10 repelling beads joined by 12 springs

Classical beads a to j move in three dimensions. Each of the springs ab, bc, cd, ce, de, dj, ef, fg, fj, gh, gj, hi has the energy r²/2, and each of the 45 pairs of beads adds 1/r², r being their distance. Springs can cross. Enclose the lowest energy E₀.

Bounds are rounded outwards (lower ones down, upper ones up), the best c down, and energies in other dimensions up. Gaps come from the printed bounds.

For any w > 0, 1/r² ≥ m(w) − wr²/2 with m = √(2w), and equality at w = 2/r⁴. Giving each pair a weight w leaves Σ m(w) plus a quadratic form in the positions, with the matrix Ω = L − L(w), where L is the springs' graph Laplacian and L(w) that of the weights. So Ω ⪰ 0 proves E₀ ≥ Σ m(w).

Equal weights. The degrees are 1, 2, 3, 3, 3, 3, 3, 2, 1, 3, and det(λ − L) = λ(λ − 3)(λ − 5)(λ³ − 7λ² + 13λ − 5)(λ⁴ − 9λ³ + 25λ² − 23λ + 4). Its lowest nonzero root, 0.22429, must cover the eigenvalue 10w of L(w), so w = 0.02242 (rounded down) and E₀ ≥ 9.52.

Paths. There are 12, 12, 9, 6, 3, 2, 1 pairs at graph distances D = 1, 2, 3, 4, 5, 6, 7. Try w = c/D⁴. By Cauchy–Schwarz a pair's r² is at most D times the sum of r² along a shortest path, so it loads each spring there by c/D³, shared equally among such paths. The loads, divided by c, are
bc gh: 1 + 3/8 + 4/27 + 3/64 + 2/125 + 2/216 + 1/343 = 1.5982
dj ef: 1 + 3/8 + (5/2)/27 + 3/64 + (3/2)/125 + 1/216 + (1/2)/343 = 1.5326
cd ce fg gj: 1 + 2/8 + (5/2)/27 + 2/64 + (3/2)/125 + 1/216 + (1/2)/343 = 1.3919
ab hi: 1 + 1/8 + 2/27 + 2/64 + 1/125 + 1/216 + 1/343 = 1.2459
de fj: 1 + 1/8 = 1.125
Loads up to 1 keep Ω ⪰ 0, so c ≈ 0.6257. The unrounded c gives m ≈ 1.1187, 0.2797, 0.1243, 0.0699, 0.0447, 0.0311, 0.0228 and E₀ ≥ 18.53. Testing Ω directly allows c = 0.6878, for 19.43.

Free weights. E is convex in the Gram matrix of the beads, so its minimum in 9 dimensions is easy to find, and its unrounded distances give the best w, here rounded down.
pairs | D | r | w | m
ab hi | 1 | 1.251 | 0.817 | 1.27828
bc gh | 1 | 1.354 | 0.595 | 1.09087
cd ce fg gj | 1 | 1.305 | 0.689 | 1.17388
de fj | 1 | 1.213 | 0.924 | 1.35941
dj ef | 1 | 1.377 | 0.556 | 1.05451
ac gi | 2 | 2.604 | 0.0434 | 0.29462
bd be fh hj | 2 | 2.582 | 0.045 | 0.30000
cf cj dg eg | 2 | 2.604 | 0.0434 | 0.29462
df ej | 2 | 1.835 | 0.176 | 0.59330
ad ae fi ij | 3 | 3.809 | 0.0095 | 0.13784
bf bj dh eh | 3 | 3.933 | 0.00835 | 0.12923
cg | 3 | 3.688 | 0.0108 | 0.14697
af aj di ei | 4 | 5.173 | 0.00279 | 0.07470
bg ch | 4 | 5.042 | 0.00309 | 0.07861
ag ci | 5 | 6.293 | 0.00127 | 0.05040
bh | 5 | 6.395 | 0.00119 | 0.04879
ah bi | 6 | 7.646 | 0.000585 | 0.03421
ai | 7 | 8.897 | 0.000319 | 0.02526
Ω has the diagonal 0.113, 0.476, 0.882, 0.546, 0.546, 0.546, 0.882, 0.476, 0.113, 0.546, and exact elimination finds only the positive pivots 0.113, 0.180, 0.242, 0.356, 0.157, 0.06, 0.118, 0.06, 0.0009. So E₀ ≥ 20.3305. Weights of 14 digits (<0.01 s) give 20.339800, and with the best of 150 descents in 3D,
20.339800 ≤ E₀ ≤ 20.339801.

Relative to the upper bound, the gap is 53% with equal weights, 8.9% with paths, 4.5% with the best c and under 0.0001% with free weights. The relaxed optimum spans 2 dimensions (numerically), with Σx² = 68.7, 1.47 along its principal axes. In a ground state the form ½ Σ Ω_ij x_i·x_j of the 14-digit weights can't exceed their gap, 1×10⁻⁶. Past its lowest 3, the eigenvalues of that Ω exceed 0.029, so the squared distances from a plane sum to at most 7×10⁻⁵. In 1D the best found is 36.050.